The best order of 6 unequal screened charges in a linear harmonic trap

6 classical particles move on the x axis: 2 of kind A (charge q = 1, trap energy 0.5x²), 2 of kind B (charge q = 1, trap energy x²), 1 of kind C (charge q = 1, trap energy 2x²) and 1 of kind D (charge q = 3, trap energy 0.5x²). A pair at distance r adds qq′ exp(−r)/r. Find the order in the ground state, and enclose its energy E₀.

Bounds, including the cost of other orders, are rounded outwards (lower ones down, upper ones up), and the closest rival's energy down and its slack up. Percentages come from the printed bounds.

Clusters first. Write each trap energy as kx²/2. The k total 11, so Lagrange's identity bounds the trap energy below by Σ_pairs kk′r²/22, and each pair can be minimized alone.
pair | number | energy | best r | minimum
AA | 1 | (1/22)r² + exp(−r)/r | 1.742 | 0.2385
AB | 4 | (1/11)r² + exp(−r)/r | 1.464 | 0.3528
AC | 2 | (2/11)r² + exp(−r)/r | 1.218 | 0.5126
AD | 2 | (1/22)r² + 3 exp(−r)/r | 2.246 | 0.3706
BB | 1 | (2/11)r² + exp(−r)/r | 1.218 | 0.5126
BC | 2 | (4/11)r² + exp(−r)/r | 1.003 | 0.7315
BD | 2 | (1/11)r² + 3 exp(−r)/r | 1.919 | 0.5642
CD | 1 | (2/11)r² + 3 exp(−r)/r | 1.622 | 0.8436
So E₀ ≥ 7.36. The sum of a triple's three such pair energies has the minimum (certified as below) ABA 1.059 (×2), ACA 1.314 (×1), AAD 1.189 (×1), ABB 1.419 (×2), ACB 1.698 (×4), ABD 1.405 (×4), ACD 1.769 (×2), BCB 2.164 (×1), BBD 1.861 (×1), BCD 2.237 (×2). Each pair lies in 4 triples, and dividing the total by 4 gives E₀ ≥ 7.97. The 15 clusters of 4, divided by 6, give 8.88. The 6 clusters of 5, divided by 4, give 9.58.

In a fixed order each pair energy is convex in x′ − x, so it lies above its tangent at trial positions, a constant force qq′ e⁻ʳ(1 + r)/r². The particles then decouple. With G the net force on one from the others, minimizing kx²/2 − Gx gives E ≥ E_trial − Σ (kx − G)²/(2k) for that whole order. Take AABCBD at −1.88, −1.13, −0.46, 0.12, 0.75, 1.96. For each later particle, a row gives the distance, the pair energy and the force on that particle.
A₁ | 0.75, 0.6298, 1.47 | 1.42, 0.1702, 0.29 | 2, 0.0677, 0.102 | 2.63, 0.0274, 0.038 | 3.84, 0.0168, 0.021
A₂ | 0.67, 0.7637, 1.904 | 1.25, 0.2292, 0.413 | 1.88, 0.0812, 0.124 | 3.09, 0.0442, 0.058
B₃ | 0.58, 0.9653, 2.63 | 1.21, 0.2464, 0.45 | 2.42, 0.1102, 0.156
C₄ | 0.63, 0.8454, 2.187 | 1.84, 0.2589, 0.4
B₅ | 1.21, 0.7393, 1.35
particle | G | kx | slack
A₁ | −1.921 | −1.88 | 0.00084
A₂ | −1.029 | −1.13 | 0.0051
B₃ | −1.042 | −0.92 | 0.0037
C₄ | 0.558 | 0.48 | 0.00076
B₅ | 1.449 | 1.5 | 0.00065
D₆ | 1.985 | 1.96 | 0.00031
The rows' pair energies sum to 0.9119 + 1.1183 + 1.3219 + 1.1043 + 0.7393, and the trap adds 5.1294. The minimum for AABCBD is therefore in [10.313, 10.326].

trial for AABCBD | lower | upper | gap/E₀
equal spacing 0.8 from −2.1, matched to the equilibrium | 1.6 | 11.5 | 96%
equilibrium rounded to 0.1 | 9.82 | 10.37 | 5.3%
equilibrium rounded to 0.01 | 10.313 | 10.326 | 0.13%
equilibrium rounded to 0.001 | 10.324464 | 10.324531 | 0.00065%
Measured from the final upper bound, the cluster bounds leave 29%, 23%, 14% and 7.2%.

The closest rival, ABCBAD, taken at −1.63, −0.82, −0.19, 0.39, 1.05, 2.2, has the unbalanced forces −0.031, 0.039, 0.012, 0.007, −0.041, 0.015, so it can't go below its energy less its slack, 10.435 − 0.002 = 10.433. Certifying all 90 orders (up to reflection) at their equilibria, in interval arithmetic, took 0.1 s. The table has the lowest 14 and the highest two.
rank | order | spacings | E, at least
1 | AABCBD | 0.76, 0.66, 0.59, 0.63, 1.22 | 10.324525
2 | ABCBAD | 0.82, 0.63, 0.58, 0.66, 1.15 | 10.435
3 | AACBBD | 0.77, 0.69, 0.57, 0.61, 1.20 | 10.453
4 | ABBCAD | 0.80, 0.61, 0.57, 0.68, 1.17 | 10.482
5 | AABBCD | 0.75, 0.65, 0.57, 0.56, 1.27 | 10.758
6 | ABACBD | 0.79, 0.59, 0.57, 0.62, 1.21 | 10.789
7 | ABCABD | 0.81, 0.62, 0.57, 0.59, 1.19 | 10.851
8 | ACBBAD | 0.86, 0.56, 0.57, 0.65, 1.15 | 10.948
9 | BACBAD | 0.63, 0.62, 0.57, 0.65, 1.15 | 11.251
10 | ABABCD | 0.78, 0.57, 0.56, 0.55, 1.26 | 11.262
11 | BABCAD | 0.62, 0.60, 0.56, 0.68, 1.17 | 11.34
12 | ABBACD | 0.79, 0.59, 0.55, 0.54, 1.26 | 11.36
13 | BBCAAD | 0.66, 0.59, 0.59, 0.63, 1.14 | 11.37
14 | ACBABD | 0.86, 0.55, 0.56, 0.58, 1.18 | 11.40
89 | BBDAAC | 0.60, 0.75, 0.76, 0.51, 0.48 | 17.91
90 | BBADAC | 0.60, 0.51, 0.76, 0.75, 0.48 | 18.01
The first equilibrium's energy is at most 10.324526. So 10.324525 ≤ E₀ ≤ 10.324526, and the ground state is AABCBD. Any inequivalent order costs at least 0.11 more, about 1.1% of E₀.